Extinction rate of a population with double branching and hopping

Each site of an infinite chain is empty (0) or holds a particle (1). Strings of adjacent sites change as follows:
1 → 0 at rate 1
010 → 111 at rate 1
10 → 01 and 01 → 10 at rate 0.25 each
Bound the gap α above the empty state: the supremum of the rates at which the mean particle number decays exponentially from every finite start.

Bounds are rounded outwards (lower ones down, upper ones up). The percentage width comes from the printed bounds.

Let [w] count the occurrences of a pattern w, with * for any site, and let a prime denote the expected rate of change. Empty sites can be eliminated, as in [10] = [1] − [11]. Then
[1]′ = [1] − 4[11] + 2[111]
[11]′ = 2[1] − 6.5[11] + 2.5[1*1] − [1*11] − [11*1] + 2[1111]
[1*1]′ = [1] − 1.5[11] − 3[1*1] + [111] + 2.5[1**1] − [1*11] − [11*1] − [1**11] + [1*111] − [11**1] + [111*1]
[111]′ = [1] − 2[11] + 2[1*1] − 4.5[111] + 0.25[1*11] + 0.25[11*1] − 2[11*11] + 2[11111]

Lower bounds. These equations need not close. It is enough to find a combination F, at least a multiple of the particle number, with F′ ≤ −γF in every finite configuration; then α ≥ γ.
- F = [1] has F′ = [1] − 4[11] + 2[111]. On the configurations 1, 11, 101, 111, 1001, 1011, 1101, 1111, −F′/F is −1.00, 1.00, −1.00, 1.00, −1.00, 0.33, 0.33, 1.00. In general −F′ + F = 2[11] + 2[011] ≥ 0, which does not show decay.
- F = 2[1] − [11] = [1] + [01] has F′ = −1.5[11] − 2.5[1*1] + 4[111] + [1*11] + [11*1] − 2[1111]. On the configurations 1, 11, 101, 111, 1001, 1011, 1101, 1111, −F′/F is 0, 0.50, 0.63, 0.38, 0, 0.60, 0.60, 0.30. In general −F′ = 0.5[011] + 1.5[101] + [0011] + [0101] ≥ 0, which does not show decay.
- F = 100[1] − 69[11] − 13[1*1] + 25[111] = 43[1] + 32[01] + 13[001] + 12[010] has F′ = −26[1] + 18[11] − 83.5[1*1] + 74.5[111] − 32.5[1**1] + 88.25[1*11] + 88.25[11*1] − 138[1111] + 13[1**11] − 13[1*111] + 13[11**1] − 50[11*11] − 13[111*1] + 50[11111]. On the configurations 1, 11, 101, 111, 1001, 1011, 1101, 1111, −F′/F is 0.26, 0.26, 0.72, 0.29, 0.42, 0.40, 0.40, 0.29. In general −F′ − 0.25F = 0.25[1] + 0.75[010] + 31.75[0101] + 6[0111] + 7.25[1001] + 31[1010] + 0.75[00011] + 13[01001] + 24[01010] + 12.25[10010] ≥ 0, so α ≥ 0.25.

Upper bounds. Ending the process once its particles span more than 3 sites only speeds the decay. The shapes 1, 11, 101, 111 then have the generator G = [[−2,0,0,1], [2,−2.5,0.5,0], [2,0.5,−5,0], [0,2,1,−3.5]]. The vector f = (24, 32, 15, 29) has −Gf = (19, 24.5, 11, 22.5) ≤ 0.792f, so α ≤ 0.792. Widths 2, 4, 6, 9, 12 with f optimized give 2.00, 0.555, 0.413, 0.361, 0.3492 (the last in 5 s).

An F with F′ ≥ −γF likewise gives α ≤ γ. Linear programs over the patterns up to each length, verified in integers, give:
length | α ≥ | α ≤ | seconds
1 | fails (≈ −1.0) | 1.00 | 0.2
2 | none | 0.758 | 0.2
3 | 0.258 | 0.538 | 0.2
4 | 0.324 | 0.441 | 0.2
5 | 0.3405 | 0.394 | 0.4
6 | 0.3446 | 0.372 | 0.7
8 | 0.3457 | 0.3547 | 12

So 0.3457 ≤ α ≤ 0.3492, a width of 1.0% of the upper bound. Of the lengths tried, 3 is the first to prove exponential extinction.